OHe⁹⁺ at a bond length of 0.15: finding a lower bound with a short, complete proof

An electron moves around two fixed nuclei on the z axis: A, of charge 8, at z = −0.075, and B, of charge 2, at z = 0.075. Its distances are a from A and b from B. E is the ground-state energy. In atomic units, without the constant Coulomb energy between A and B,
  H = −∇²/2 + V, with V = −8/a − 2/b.
A large variational calculation gives a computed E, which guides the searches but is not used in the proofs. The task is to prove a lower bound without a basis set, and to find an upper bound.

Use the prolate spheroidal coordinates λ = 20(a + b)/3 and μ = 20(a − b)/3, and let p = λ² − μ², so that λ ≥ 1, −1 ≤ μ ≤ 1 and V = 80μ/p − 400λ/(3p). The lowest state is unique and has no nodes, so it is a function of λ and μ. With Δ = ∇²,
  |∇λ|² = 1600(λ² − 1)/(9p), |∇μ|² = 1600(1 − μ²)/(9p), ∇λ·∇μ = 0, Δλ = 3200λ/(9p), Δμ = −3200μ/(9p).

The local energy of φ = exp(−S) is
  W = Hφ/φ = V + ΔS/2 − |∇S|²/2.
For any state ψ of this form, integration by parts gives ⟨ψ|H − W|ψ⟩ = ∫|∇ψ − ψ∇φ/φ|²/2 ≥ 0, so E ≥ inf W (Barta's inequality). Here S must be finite inside the region. It may have cusps, but no kink across a surface, which would add a delta function to W. To be checked by hand, the proof must be short, so allow at most 15 terms in the numerator of W minus a constant, as one fraction in λ and μ. Limits are for ε → 0⁺. Proved bounds are rounded outwards, the window comes from the printed bounds, and its percentage is rounded up.

A beam search adds simple terms to S one at a time, within that limit, with constants sized from the variational calculation. At each step it keeps up to three forms of S, judged by their gap to the computed E and the length of the numerator, and in all it tries about 70. The steps below retrace the winning form, and show in hindsight that all but the last fall short of the final bound. Each new term is compared with others that are picked afterwards, from those that do clearly worse, or from the best few of those that are too long for the search.

Start with S = αλ + βμ, for which
  W = −800α²(λ² − 1)/(9p) − 800β²(1 − μ²)/(9p) + 400(4α − 3)λ/(9p) + 80(9 − 20β)μ/(9p).
A search over simple configurations finds a few that bound inf W from above.
  At λ = 1, μ = ε − 1 (at A), εW tends to C₁ = 800α/9 + 800β/9 − 320/3, which must not be negative.
  At λ = 1 + ε, μ = 1 (at B), εW tends to C₂ = 800α/9 − 800β/9 − 80/3, which must not be negative.
  At λ = 3, μ = 1 (on the axis, 0.15 from B), W is W₁ = −800α²/9 + 200α/3 − 200β/9 − 40.
So inf W ≤ W₁ + 7C₁/12 + C₂/3 = −800α²/9 + 4000α/27 − 1000/9 = −4000/81 − 200(6α − 5)²/81. Whatever the coefficients, that is at most −49.3.

Some candidates for a term γf, with all the coefficients optimized (computed):
  f | terms in the numerator | best γ | inf W
  μ²/(5 + λ) | 24 | −0.33 | −44.5
  μ²/λ | 13 | −0.084 | −46.5
  ln(λ² + μ²) | 19 | no gain (meaning under about 1% of what is left to gain)
  λμ² | 11 | −0.042 | −46.8
  μ² | 7 | −0.047 | −44.4
Another candidate within the limit, ln(4 − μ), does better at this step. But the winning form has f = μ², for which Δf = 3200(1 − 3μ²)/(9p), so that S = αλ + βμ + γμ² and
  W = 1600γ(1 − μ²)/(9p) − 800α²(λ² − 1)/(9p) + 400(4α − 3)λ/(9p) + 80(9 − 20β)μ/(9p) − 3200γμ²/(9p) − 800(1 − μ²)(β + 2γμ)²/(9p).
A search over simple configurations finds a few that bound inf W from above.
  At λ = 2, μ = −2/3 (0.10 from A), W is W₁ = −75α² − 125β²/9 + 1000βγ/27 − 2000γ²/81 + 100α + 100β/3 − 50γ/3 − 90.
  At λ = 2, μ = 1 (on the axis, 0.075 from B), W is W₂ = −800α²/9 + 3200α/27 − 1600β/27 − 3200γ/27 − 560/9.
  At λ = 2, μ = 0 (in the midplane), W is W₃ = −200α²/3 − 200β²/9 + 800α/9 + 400γ/9 − 200/3.
So inf W ≤ 16W₁/25 + 11W₂/100 + W₃/4 = −670α²/9 − 130β²/9 + 640βγ/27 − 1280γ²/81 + 2680α/27 + 400β/27 − 340γ/27 − 730/9 = −76409/1728 − 670(3α − 2)²/81 − 10(39β − 32γ − 20)²/1053 − (640γ + 23)²/67392. Whatever the coefficients, that is at most −44.21.

Some candidates for a term δf, with all the coefficients optimized (computed):
  f | terms in the numerator | best δ | inf W
  μ³ | 9 | −0.0067 | −43.99
  ln(20 + λ² − μ²) | 28 | 0.12 | −43.96
  ln(2 − μ) | 13 | 0.19 | −44.04
  λ² | 9 | no gain
  λμ² | 13 | no gain
  ln(λ) | 9 | −0.025 | −43.96
The winning form has f = ln(λ), for which Δf = 1600(1/λ² + 1)/(9p), so that S = αλ + βμ + γμ² + δ ln(λ) and
  W = −800δ(λ² − 1)/(9λ²p) + 1600γ(1 − μ²)/(9p) + 1600δ/(9p) + 400(4α − 3)λ/(9p) + 80(9 − 20β)μ/(9p) − 3200γμ²/(9p) − 800(δ/λ + α)²(λ² − 1)/(9p) − 800(1 − μ²)(β + 2γμ)²/(9p).
A search over simple configurations finds a few that bound inf W from above.
  At λ = 2, μ = −2/3 (0.10 from A), W is W₁ = −75α² − 75αδ − 125β²/9 + 1000βγ/27 − 2000γ²/81 − 75δ²/4 + 100α + 100β/3 − 50γ/3 + 125δ/4 − 90.
  At λ = 1, μ = −1/3 (between A and B, 0.050 from A), W is W₂ = −800β²/9 + 3200βγ/27 − 3200γ²/81 + 200α + 200β/3 + 400γ/3 + 200δ − 180.
  At λ = 3, μ = 1 (on the axis, 0.15 from B), W is W₃ = −800α²/9 − 1600αδ/27 − 800δ²/81 + 200α/3 − 200β/9 − 400γ/9 + 1000δ/81 − 40.
  At λ = 1.4, μ = −1 (on the axis, 0.030 from A), W is W₄ = −800α²/9 − 8000αδ/63 − 20000δ²/441 + 7000α/27 + 5000β/27 − 10000γ/27 + 185000δ/1323 − 2500/9.
So inf W ≤ W₁/2 + W₂/10 + 39W₃/100 + W₄/100 = −1315α²/18 − 2599αδ/42 − 95β²/6 + 820βγ/27 − 440γ²/27 − 144793δ²/10584 + 2662α/27 + 446β/27 − 433γ/27 + 147605δ/3528 − 3662/45, which is concave. Whatever the coefficients, that is at most −43.79.

Some candidates for a term ηf, with all the coefficients optimized (computed):
  f | terms in the numerator | best η | inf W
  1/(4 − μ) | 29 | −1.9 | −43.52
  μ/λ | 15 | no gain
  ln(2 + μ) | 19 | −0.089 | −43.68
  μ³ | 11 | −0.0065 | −43.51
  1/λ² | 12 | −0.0048 | −43.87
  1/λ | 11 | −0.018 | −43.85
The winning form has f = μ³, for which Δf = 3200(μ − 2μ³)/(3p), so that S = αλ + βμ + γμ² + δ ln(λ) + ημ³.
The optimum has α ≈ 0.688, β ≈ 0.470, γ ≈ −0.0447, δ ≈ −0.0277 and η ≈ −0.00653. To leave room to round the coefficients, aim for E ≥ −43.53. No short proof of that is found, nor of E ≥ −43.6, so settle for E ≥ −43.7.

Round the coefficients to fractions one at a time, optimizing the rest again. Repeat with larger denominators, and keep the shortest proof found. With S = 0.69λ + 0.468μ − 0.046μ² − 0.028 ln(λ) − 0.006μ³,
  p(V + 43.7) = 437λ²/10 − 400λ/3 + 80μ − 437μ²/10
  pΔS/2 = −112/(45λ²) − 112/45 + 368λ/3 − 368/45 − 432μ/5 + 368μ²/15 + 32μ³/5
  p|∇S|²/2 = 800(69/100 − 7/(250λ))²(λ² − 1)/9 + 800(1 − μ²)(117/250 − 23μ/250 − 9μ²/500)²/9
The variables separate, as p(W + 43.7) = F + G with
  F = −1512/(625λ²) − 1288/(375λ) + 223658/5625 − 904λ/125 + 69λ²/50
  G = −368/45 − 32μ/5 − 115μ²/6 + 32μ³/5 − 800(1 − μ²)(117/250 − 23μ/250 − 9μ²/500)²/9
Numerically, F is lowest near λ = 1.00, at 28.06, and G near μ = −0.38, at −27.91. As p > 0, it is enough to prove F ≥ 28 and G ≥ −28.
Clearing the denominators of F,
  N = 11250λ²(F − 28) = −27216 − 38640λ + 132316λ² − 81360λ³ + 15525λ⁴
Put λ = 1 + w, with w ≥ 0. Then
  N = 625 + 44012w − 18614w² − 19260w³ + 15525w⁴
Rounding each coefficient down gives N ≥ 20Q, where
  Q = 31 + 2200w − 950w² − 1000w³ + 750w⁴
    Its terms come closest to cancelling near w = 1.5, so try simple squares, including some that are small there, and choose among them by linear programming:
    = 50w(3 − 2w)²(4 + 3w) + 31 + 400w + 100w² + 150w⁴
Clearing the denominators of G,
  M = 11250(28 + G) = 3976 + 14112μ + 11783μ² − 17424μ³ − 8708μ⁴ + 3312μ⁵ + 324μ⁶
Put μ = 2v − 1, with 0 ≤ v ≤ 1. Then
  M = 7375 − 24556v − 65812v² + 352384v³ − 326528v⁴ + 43776v⁵ + 20736v⁶
Rounding each coefficient down gives M ≥ 10R, where
  R = 737 − 2460v − 6590v² + 35200v³ − 32700v⁴ + 4370v⁵ + 2070v⁶ = 2v(1 − 4v + 3v²)²(530 + 109v) + 720(1 − 3v)²(1 − v²) + 620v(1 − 3v)²(1 − v) + 17 + 180v + 252v² + 4v³ + 4v⁴ + 62v⁵ + 108v⁶
In the final forms, every term is a product of squares and of factors that are nonnegative in the allowed ranges, so W ≥ −43.7 everywhere, and E ≥ −43.7.

For an upper bound, try ψ = P exp(−S), with S = αλ and P a polynomial. With the parameters optimized (computed), a constant polynomial gives −39.476.
For one more term in it, 10 candidates are tried. The best, and a few of those that do clearly worse, would give:
  μ⁴: −39.535
  λ²μ²: −39.491
  λμ²: −39.533
  μ: −43.020
Keep μ.
The other nine are tried for the next term, and are listed in the same way:
  λ²: −43.021
  λ²μ²: −43.098
  μ²: −43.325
  μ³: −43.022
Keep μ².

Take S = 17λ/25 and P = 6 − 3μ + μ². By the variational principle E ≤ ⟨WP² + |∇P|²/2⟩/⟨P²⟩, where ⟨X⟩ is the mean of X with weight exp(−2S). Here
  W = V + ΔS/2 − |∇S|²/2 = 16(578 − 175λ + 1125μ − 578λ²)/(225p)
  P² = 36 − 36μ + 21μ² − 6μ³ + μ⁴
  |∇P|²/2 = 800(9 − 12μ − 5μ² + 12μ³ − 4μ⁴)/(9p)
The volume element is proportional to λ² − μ², with μ from −1 to 1 and λ from 1 to ∞. Every integrand is then a polynomial times exp(−kλ), and the integrals Aₙ of λⁿ exp(−kλ) obey Aₙ = A₀ + nAₙ₋₁/k.
With the exact means, ⟨P²⟩ ≈ 42.5964 and ⟨WP² + |∇P|²/2⟩ ≈ −1845.34, which proves E ≤ −43.321.

Together, −43.7 ≤ E ≤ −43.321, a window of 0.379. The continuum starts at 0, so the state is bound, and the window is at most 0.88% of its binding energy.